(s + d)⊗h pseudo-Jahn–Teller model with anharmonicity: bounds on ⟨σz⟩

A level |s⟩ (σz = −1) and five degenerate levels |i⟩ (σz = +1) are mixed by five degenerate vibrations aᵢ. Their number of quanta, N = Σaᵢ†aᵢ, has no cut-off, and in units of one quantum
H = N + 0.1σz + 0.02N(N − 1) + 1.5Σᵢ(|s⟩⟨i| + |i⟩⟨s|)(aᵢ + aᵢ†).
Enclose ⟨σz⟩ in the lowest of the states that H connects to |s⟩ with no quanta.

Bounds are rounded outwards (lower ones down, upper ones up), and pivots are rounded down. Widths come from the printed numbers.

Rotations and reflections leave one state for each N: (Σaᵢ†²)ʲ on the starting state for N = 2j, and Σaᵢ†|i⟩⟨s| on that for N = 2j+1. Raising an |s⟩ state gives Σaᵢaᵢ† = N + 5 as the squared norm, and lowering it gives N. In this chain d(n) = ⟨n|H|n⟩ and β(n) = ⟨n−1|H|n⟩², counting sites from 0.
d(2j) = 2j − 0.1 + 0.02(2j)(2j−1) = 0.08j² + 1.96j − 0.1, β(2j) = 2.25(2j).
d(2j+1) = (2j+1) + 0.1 + 0.02(2j+1)(2j) = 0.08j² + 2.04j + 1.1, β(2j+1) = 2.25(2j+5).
Thus d = −0.1, 1.1, 1.94, 3.22, 4.14, 5.5, 6.5, 7.94, … and β = 0, 11.25, 4.5, 15.75, 9, 20.25, 13.5, 24.75, ….

The lowest state is a trial state for H + εσz, whose lowest level therefore obeys E(ε) ≤ E(0) + ε⟨σz⟩. So E(0) is needed from above, and E(±ε) from below. The state ψ = (93, −100, 81, −62, 36, −22, 10, −5, 2, −1) has Σψ² = 30964 and Σdψ² = −864.9 + 11000 + 12728.34 + 12377.68 + 5365.44 + 2662 + 650 + 198.5 + 36.08 + 10.54 = 44163.68, and the links subtract 2(9300√11.25 + 8100√4.5 + 5022√15.75 + 2232√9 + 792√20.25 + 220√13.5 + 50√24.75 + 10√18 + 2√29.25) ≥ 159353.2, so ⟨H⟩ ≤ (44163.68 − 159353.2)/30964 ≤ −3.7201. Its own value of σz, (−8649 + 10000 − 6561 + 3844 − 1296 + 484 − 100 + 25 − 4 + 1)/30964 ≈ −0.0729, is no bound.

For ε = 0.05, d(2j) = 0.08j² + 1.96j − 0.15 and d(2j+1) = 0.08j² + 2.04j + 1.15. For any weight q > 0, a link can lower the energy by at most qψ(n)² + (β/q)ψ(n−1)², by a completed square. So H ≥ diag R, with R(n) = d(n) − q(n) − β(n+1)/q(n+1) and q(0) = 0. The weights q(2j) = 1.2(2j) and q(2j+1) = 0.75(2j+5) give
R(2j) = 0.08j² + 1.96j − 0.15 − 1.2(2j) − 3 = 0.08j² − 0.44j − 3.15,
R(2j+1) = 0.08j² + 2.04j + 1.15 − 0.75(2j+5) − 1.875 = 0.08j² + 0.54j − 4.475.
Beyond site 9, R(n) ≥ R(10) = −3.35 ≥ x = −3.7242, so there the pivots of H − x, eliminated inwards by p(n) = d(n) − x − β(n+1)/p(n+1), are at least q(n). From q(10) = 12, rounding down:
p(9): 14.3142 − 22.5/12 → 12.4392
p(8): 12.6942 − 29.25/12.4392 → 10.3427
p(7): 11.7142 − 18/10.3427 → 9.9738
p(6): 10.1742 − 24.75/9.9738 → 7.6926
p(5): 9.2742 − 13.5/7.6926 → 7.5192
p(4): 7.8142 − 20.25/7.5192 → 5.121
p(3): 6.9942 − 9/5.121 → 5.2367
p(2): 5.6142 − 15.75/5.2367 → 2.6065
p(1): 4.8742 − 4.5/2.6065 → 3.1477
p(0): 3.5742 − 11.25/3.1477 → 0.0001
All are positive, so E(0.05) ≥ −3.7242.

For ε = −0.05, d(2j) = 0.08j² + 1.96j − 0.05 and d(2j+1) = 0.08j² + 2.04j + 1.05. The same q gives R(2j) = 0.08j² − 0.44j − 3.05 and R(2j+1) = 0.08j² + 0.54j − 4.575. Beyond site 9, R(n) ≥ R(10) = −3.25 ≥ x = −3.7171, and from q(10) = 12:
p(9): 14.2071 − 22.5/12 → 12.3321
p(8): 12.7871 − 29.25/12.3321 → 10.4152
p(7): 11.6071 − 18/10.4152 → 9.8788
p(6): 10.2671 − 24.75/9.8788 → 7.7617
p(5): 9.1671 − 13.5/7.7617 → 7.4277
p(4): 7.9071 − 20.25/7.4277 → 5.1808
p(3): 6.8871 − 9/5.1808 → 5.1499
p(2): 5.7071 − 15.75/5.1499 → 2.6487
p(1): 4.7671 − 4.5/2.6487 → 3.0681
p(0): 3.6671 − 11.25/3.0681 → 0.0003
So E(−0.05) ≥ −3.7171.

Hence ⟨σz⟩ ≥ (−3.7242 + 3.7201)/0.05 = −0.082 and ⟨σz⟩ ≤ (−3.7201 + 3.7171)/0.05 = −0.06. With more digits in the energies:
last site kept | ε | lower | upper | width/range of σz
4 | ±0.1 | −1.48 | 0.74 | 1.1
4 | ±0.01 | −8.3 | 8.1 | 8.2
4 | ±0.001 | −82 | 82 | 82
9 | ±0.1 | −0.083 | −0.060 | 0.012
9 | ±0.01 | −0.077 | −0.066 | 0.0055
9 | ±0.001 | −0.115 | −0.028 | 0.044
15 | ±0.1 | −0.082 | −0.061 | 0.011
15 | ±0.01 | −0.0725 | −0.0704 | 0.0011
15 | ±0.001 | −0.07157 | −0.07135 | 1.1e-4

The curvature −E″(0) ≈ 0.21 adds about 0.21|ε| to the width at small ε, while errors in the energies are divided by |ε|. From the row with last site 15 and ε = ±0.001, −0.07157 ≤ ⟨σz⟩ ≤ −0.07135.